Enclosing the natural occupation numbers of cysteine

Cysteine, C₃H₇NO₂S, has the SMILES NC(CS)C(=O)O, whose order numbers its heavy atoms. The conformer taken has these (x, y, z) in Å: N1 (−0.14, −1.42, 0.27), C2 (0.35, −0.06, 0.04), C3 (−0.23, 0.90, 1.08), S4 (0.32, 0.52, 2.73), C5 (0.13, 0.50, −1.37), O6 (0.05, 1.68, −1.65), O7 (0.05, −0.48, −2.31), H on N1 (0.36, −2.08, −0.33), H on N1 (−1.12, −1.48, −0.01), H on C2 (1.44, −0.08, 0.18), H on C3 (−1.32, 0.88, 1.02), H on C3 (0.09, 1.92, 0.86), H on S4 (0.04, −0.79, 2.66), H on O7 (−0.05, −0.02, −3.17). Ĥ is the Coulomb Hamiltonian of 8 electrons (56 more are frozen) in 8 orbitals: 29a² 30a² 31a² 32a² of Hartree–Fock (RHF) in cc-pVDZ, and the span of their 4 most occupied MP2 natural virtuals. Its rounded integrals define a finite-basis problem, not the continuum one. Energies are in mEh, with totals counted from E(RHF) = −719.424 Eh. The Fock levels are 29a −484 (54% on O6), 30a −448 (62% on S4), 31a −413 (58% on N1), 32a −350 (92% on S4), 33a 356, 34a 437 (58% on C5), 35a 606 and 36a 736. Percentages are uncertified weights of orbitals on atoms and, below, of vectors in excitations i → a of the RHF determinant (only the largest are listed).

ψ is the lowest of 1764 ¹A states (in C₁), and n₁ ≥ … ≥ n₈ are the eigenvalues of its spin-summed one-electron density matrix. Given sharp floors L under its energy and β under the next level, bound them from the energies E and occupations of trial states φ: the normalized Møller–Plesset wavefunctions through a given order. Bounds are rounded outwards. Widths are taken from the printed bounds; other table entries, intermediate steps and diagnostics use unrounded values.

As an exception, sums of occupations come from their rounded bounds. The margin (±) from Weyl's inequality is rounded up.

The second ¹A level (97% 32a → 33a), rounded down, is β = 324. A verified Cholesky factorization of Ĥ − β plus a rank-one term proves that only ψ lies below it (this step needs the whole matrix, and is not timed below). A converged Temple bound gives L ≈ −36.391. By Eckart, the angle between φ and ψ has sin²θ ≤ (E − L)/(β − L). Half of any orbital's occupation is a probability, sin²α, and no measurement separates two states by more than their angle, so α moves by at most θ. By min–max this holds for each n_k.

Order 2 lies 0.36250 above L, so θ ≤ arcsin √(0.36250/360.391) ≈ 0.03173. Its n₅ = 0.0151 has α = 0.0869, so ψ's lies between 2 sin²(0.0869 − θ) and 2 sin²(0.0869 + θ), in [0.006, 0.029]. Its n₄ = 1.9840 has α = 1.4812, so ψ's lies between 2 sin²(1.4812 − θ) and 2 sin²(1.4812 + θ), in [1.970, 1.994]. Weyl's inequality with the trace distance gives only n₅ = 0.0151 ± 0.0635, which does not even prove it positive. The last column divides by the uncertified true n₅ = 0.0192.
φ | dimension | ms to find φ | E − L | θ ≤ | true θ (uncertified) | n₄ of φ | of ψ | n₅ of φ | of ψ | width/n₅
RHF | 1 | <0.1 | 36.4 | 0.324 | 0.16 | 2 | [1.798, 2] | 0 | [0, 0.202] | 11
order 1 | 153 | 3 | 3.11 | 0.0931 | 0.049 | 1.9902 | [1.947, 2] | 0.0087 | [0, 0.051] | 2.7
order 2 | 1195 | 6 | 0.363 | 0.0318 | 0.017 | 1.9840 | [1.970, 1.994] | 0.0151 | [0.006, 0.029] | 1.2
order 3 | 1747 | 8 | 0.0459 | 0.0113 | 0.0057 | 1.9815 | [1.9768, 1.9856] | 0.0178 | [0.0137, 0.0223] | 0.45
order 4 | 1764 | 11 | 0.00585 | 0.00403 | 0.0020 | 1.9806 | [1.9789, 1.9822] | 0.0187 | [0.0172, 0.0204] | 0.17
order 6 | 1764 | 17 | 9.39×10⁻⁵ | 0.000511 | 0.00024 | 1.9802 | [1.97999, 1.98041] | 0.0191 | [0.01893, 0.01934] | 0.021

With order 6's θ ≤ 0.000511:
occupation | φ's natural orbital | in φ | α | in ψ
n₁ | 94% 31a | 1.99973 | 1.55912 | [1.999702, 1.999751]
n₂ | 75% 30a | 1.98520 | 1.48468 | [1.98502, 1.98538]
n₃ | 85% 32a | 1.98288 | 1.47814 | [1.98269, 1.98307]
n₄ | 84% 29a | 1.98020 | 1.47113 | [1.97999, 1.98041]
n₅ | 100% 34a | 0.01913 | 0.09797 | [0.01893, 0.01934]
n₆ | 92% 35a | 0.01458 | 0.08548 | [0.01440, 0.01476]
n₇ | 99% 36a | 0.00969 | 0.06966 | [0.00954, 0.00984]
n₈ | 91% 33a | 0.00859 | 0.06558 | [0.00845, 0.00873]

The weak occupations, from n₅ on, add up to [0.0513, 0.0527], while 8 less the others gives [0.0513, 0.0526]. No occupation is proved to lie between 0.02 and 1.98, a common rule for choosing active orbitals, and n₄ remains undecided. Lowering L by 0.1 would widen n₅ to [0.013, 0.027], by 1 to [0.004, 0.046] and by 10 to [0, 0.136].

Varying C2–C3 (moving its two sides rigidly), with new orbitals, order 6 gives:
C2–C3 | E − L | β − L | θ ≤ | n₄ of φ | of ψ | n₅ of φ | of ψ
1.30 Å | 8.19×10⁻⁵ | 373 | 0.000469 | 1.9783 (29a) | [1.97813, 1.97853] | 0.0211 (34a) | [0.02095, 0.02134]
1.53 Å | 9.39×10⁻⁵ | 360 | 0.000511 | 1.9802 (29a) | [1.97999, 1.98041] | 0.0191 (34a) | [0.01893, 0.01934]
1.80 Å | 3.86×10⁻⁵ | 369 | 0.000324 | 1.9834 (32a) | [1.98323, 1.98348] | 0.0135 (35a) | [0.01342, 0.01364]
2.10 Å | 0.000201 | 367 | 0.000740 | 1.9587 (32a) | [1.95824, 1.95910] | 0.0394 (33a) | [0.03897, 0.03980]
2.40 Å | 0.00164 | 299 | 0.00234 | 1.8855 (32a) | [1.8832, 1.8877] | 0.1141 (33a) | [0.1119, 0.1163]

So n₅ is lower at 1.80 Å than at any other value shown.